OH⁸⁺ at a bond length of 0.8, lowest π state: a short moment bootstrap, with its complete proof

An electron moves around two fixed nuclei on the z axis: A, of charge 8, at z = −0.4, and B, of charge 1, at z = 0.4. Its distances are a from A and b from B. E is the lowest level with angular momentum 1 about the z axis. In atomic units, without the constant Coulomb energy between A and B,
  H = −∇²/2 + V, with V = −8/a − 1/b.
A large variational calculation gives a computed E, which guides the searches but is not used in the proofs. The task is to bound E from both sides without a basis set, by a proof that can be checked by hand.

Use the prolate spheroidal coordinates λ = 5(a + b)/4 and μ = 5(a − b)/4, and let p = λ² − μ², so that λ ≥ 1, −1 ≤ μ ≤ 1 and V = 35μ/(2p) − 45λ/(2p). The lowest state is unique and has no nodes beyond those that its symmetry forces, so it is χ times a function of λ and μ, where χ = x + iy. As ∇²χ = 0, ∇²(χf) = χΔf, where Δf = ∇²f + 2∇χ·∇f/χ. Then
  |∇λ|² = 25(λ² − 1)/(4p), |∇μ|² = 25(1 − μ²)/(4p), ∇λ·∇μ = 0, Δλ = 25λ/p, Δμ = −25μ/p.

Let ψ be the lowest state, ⟨X⟩ the mean of X with weight |ψ|², and g = ∇ ln(ψ/χ). For any function f, ⟨f(H − E)⟩ = 0, which after integrating by parts reads
  ⟨f|g|²/2 + f(V − E) − Δf/4⟩ = 0.
For any vector field Y, integrating by parts gives
  ⟨Y·g + div Y/2⟩ = 0,
where div includes the weight |χ|², so that div(h∇v) = ∇h·∇v + hΔv. Here Y and ∇f must stay bounded near the charges, have no jumps, and grow at most like a power, so that no boundary term is left. The bootstrap keeps a few of these identities, forgets that they come from a wave function, and allows any probability distribution of the configuration and of g that satisfies them. The bound is the lowest energy of any allowed distribution. An identity that this distribution already satisfies can't improve it alone. One that it violates may not either, if other distributions tie with it. To prove a bound, add the identities with multipliers, so that f and Y become sums. Completing the square in g gives
  ⟨f(V − E) − Δf/4 + div Y/2 − |Y|²/(2f)⟩ ≤ 0, provided that f ≥ 0.
So if the function in these brackets is nowhere negative with E₀ in place of E, then (E − E₀)⟨f⟩ ≥ 0, and E ≥ E₀. “Proved” means that this was verified rigorously for all configurations by Bernstein subdivision. Proved bounds are rounded outwards, the window comes from the printed bounds, and its percentage is rounded up. Limits are for ε → 0⁺, and a vanishing probability can still add to a mean that is large there. The distributions are rounded, so they meet even the kept identities only to within about 3% of their terms.

Each round scans a list of 18 simple identities for single additions, taking each f with its matching Y. It also looks for groups, by adding all the identities up to some degree and, if they gain, dropping the least useful in turn. It sets aside additions that gain too little, are numerically doubtful, or would bring more than 6 new identities or 10 in all. Of the rest it keeps the one with the largest estimate of ln(old gap/new gap)/(n + 1), even if another has a better bound. Here n is the number of identities added, and the gap is to the computed E. Any other additions shown are picked afterwards, and only if their bounds are worse and don't nearly tie. The tests on the distributions also come afterwards, and play no part in the choice.

Start with (1) and (2):
  (1) f = 1: ⟨|g|²⟩/2 + 35⟨μ/p⟩/2 − 45⟨λ/p⟩/2 − E = 0.
  (2) Y = ∇λ: ⟨∇λ·g⟩ + 25⟨λ/p⟩/2 = 0.
With f = 1 and Y = 3.2∇λ, E ≥ −32 is proved.
The allowed distribution with the lowest energy is about this one (computed), which no wave function has:
  probability 1 at λ = 1/ε + 1, μ = 0 (far away, in the midplane), with g = −3.2∇λ
  probability 3.2ε at λ = 1, μ = ε − 1 (at A), with g = −3.2∇λ

Round 1. Some of the candidate identities, tested on this distribution with E = −32:
  (3) f = λ: ⟨λ|g|²⟩/2 − 25⟨λ/p⟩/4 − 45⟨λ²/p⟩/2 + 35⟨λμ/p⟩/2 − E⟨λ⟩ = 0.
    Here the left side tends to +∞.
  (4) Y = λ∇λ: ⟨λ∇λ·g⟩ + 125⟨λ²/p⟩/8 − 25⟨1/p⟩/8 = 0.
    Here the left side tends to −∞.
  (5) Y = ∇μ: ⟨∇μ·g⟩ − 25⟨μ/p⟩/2 = 0.
    Here the left side is 0 + 20.0 ≈ 20.0.
  (6) Y = μ∇μ: ⟨μ∇μ·g⟩ + 25⟨1/p⟩/8 − 125⟨μ²/p⟩/8 = 0.
    Here the left side is 0 + 5.0 − 25.0 ≈ −20.0.
  (7) Y = μ∇λ: ⟨μ∇λ·g⟩ + 25⟨λμ/p⟩/2 = 0.
    Here the left side is 0 − 20.0 ≈ −20.0.
Adding identities to those kept so far would give (computed):
  (3) and (4): E ≥ −25.1
  (5) and (6): E ≥ −9.2
  (7): no gain (meaning under about 1% of what is left to gain)
  (5): E ≥ −10.1
  (6): E ≥ −11.2
Keep (5) and (6). With f = 1 and Y = 1.674∇λ + (1.42 − 0.17μ)∇μ, E ≥ −9.205 is proved.
The allowed distribution with the lowest energy is about this one (computed), which no wave function has:
  probability 0.928 at λ = 1.76, μ = −0.59 (0.47 from A), with g = −1.67∇λ − 1.52∇μ
  probability 0.072 at λ = 1.76, μ = 1 (on the axis, 0.30 from B), with g = −1.67∇λ − 1.25∇μ

Round 2. Some of the candidate identities, tested on this distribution with E = −9.205:
  (8) Y = μ²∇λ: ⟨μ²∇λ·g⟩ + 25⟨λμ²/p⟩/2 = 0.
    Here the left side is −3.32 + 3.34 ≈ 0.02.
  (9) f = μ: ⟨μ|g|²⟩/2 + 25⟨μ/p⟩/4 − 45⟨λμ/p⟩/2 + 35⟨μ²/p⟩/2 − E⟨μ⟩ = 0.
    Here the left side is −3.95 − 1.03 + 6.53 + 2.66 − 4.38 ≈ −0.17.
  (7) as above.
    Here the left side is 3.61 − 3.63 ≈ −0.02.
  (10) Y = μ²∇μ: ⟨μ²∇μ·g⟩ + 25⟨μ/p⟩/4 − 75⟨μ³/p⟩/4 = 0.
    Here the left side is −0.73 − 1.03 + 0.66 ≈ −1.10.
Adding identities to those kept so far would give (computed):
  (8): no gain
  (7) and (9): E ≥ −9.161
  (10): E ≥ −9.147
Keep (10). The optimum is near f = 1 and Y = 1.67∇λ + (1.46 − 0.156μ − 0.0555μ²)∇μ.
The search goes on, and adds identities in two more rounds. A short proof is then sought for each round in turn, from the last back, and this is the latest round that gives one. The best bound proved along the way, by Bernstein subdivision, is E ≥ −9.1036, with f = 1 + 0.0031λ² − 0.1276μ² and Y = (1.62562 + 0.037λ + 0.007μ − 0.22μ²)∇λ + (1.47964 − 0.2655μ − 0.246μ²)∇μ.

No short proof is found for E₀ = −9.15, so settle for E₀ = −9.17. Try larger and larger scales for the multipliers, rounding them to whole numbers one at a time and optimizing the rest again. The shortest proof found has f = 50 and Y = 83∇λ + (73 − 8μ − 3μ²)∇μ. Then
  Δf = 0
  div Y = −25(4 − 166λ + 149μ − 20μ² − 9μ³)/(2p)
  |Y|² = 172225(λ² − 1)/(4p) + 25(1 − μ²)(73 − 8μ − 3μ²)²/(4p)
  U = f(V − E₀) − Δf/4 + div Y/2 = 0.25(1834p − 25(4 + 14λ + 9μ − 20μ² − 9μ³))/p
No term of f is negative, so it remains to show that 2fU ≥ |Y|². Multiply by D = 4(λ² − μ²), which is positive:
  2DU = −200 − 700λ − 450μ + 3668λ² − 2668μ² + 450μ³
  D|Y|² = −39000 − 29200μ + 172225λ² − 142575μ² + 30400μ³ + 9575μ⁴ − 1200μ⁵ − 225μ⁶
  N = D(2fU − |Y|²) = 29000 − 35000λ + 6700μ + 11175λ² + 9175μ² − 7900μ³ − 9575μ⁴ + 1200μ⁵ + 225μ⁶
N/(Df²) is lowest near λ = 1.6, μ = −0.3, so try simple squares, including some that are small there, along with factors that can't be negative in any configuration, and choose among them by linear programming:
  N = 436(8 − 5λ)² + 1060(1 + 3μ)²(1 − μ²) + 2(67 + 127λ)(λ − 1) + 170(1 + μ)²(1 − μ²)² + 860μ²(1 − μ)(1 − μ²) + 21λ² + 5μ² + 995μ⁴ + 55μ⁶
In the final forms, every term is a product of squares and of factors that are nonnegative in the allowed ranges, so N ≥ 0 everywhere, and E ≥ −9.17.

For an upper bound, try ψ = χP exp(−S), with S = αλ and P a polynomial. With the parameters optimized (computed), a constant polynomial gives −7.3495. Add up to three more terms, one at a time, for as long as each closes at least 5% of the gap to the computed E and leaves the working short.
For the first of them, 10 candidates are tried. The best, and a few of those that do clearly worse, would give:
  μ²: −7.3748
  μ: −8.6909
  λ: −7.3512
Keep μ.
The other nine are tried for the next term, and are listed in the same way:
  λ³: −8.6910
  μ⁴: −8.9604
  λ²μ²: −8.8900
  μ²: −9.0475
Keep μ².
The other eight are tried for the next term, and are listed in the same way:
  λ²: −9.0475
  λ³: −9.0475
  μ³: −9.0914
  λμ²: −9.0475
Keep μ³.

Take S = 5λ/3 and P = 6 − 9μ + 8μ² − 4μ³. By the variational principle E ≤ ⟨WP² + |∇P|²/2⟩/⟨P²⟩, where ⟨X⟩ is now the mean of X with weight |χ|² exp(−2S). Here
  W = V + ΔS/2 − |∇S|²/2 = 5(125 − 24λ + 252μ − 125λ²)/(72p)
  P² = 36 − 108μ + 177μ² − 192μ³ + 136μ⁴ − 64μ⁵ + 16μ⁶
  |∇P|²/2 = 25(81 − 288μ + 391μ² − 96μ³ − 328μ⁴ + 384μ⁵ − 144μ⁶)/(8p)
The volume element times |χ|² is proportional to (1 − μ²)(λ² − 1)(λ² − μ²), with μ from −1 to 1 and λ from 1 to ∞. Every integrand is then a polynomial times exp(−kλ), and the integrals Aₙ of λⁿ exp(−kλ) obey Aₙ = A₀ + nAₙ₋₁/k.
With the exact means, ⟨P²⟩ ≈ 79.3352 and ⟨WP² + |∇P|²/2⟩ ≈ −721.257, which proves E ≤ −9.0912.

Together, −9.17 ≤ E ≤ −9.0912, a window of 0.0788. The continuum for this symmetry starts at 0, so the state is bound, and the window is at most 0.87% of its binding energy.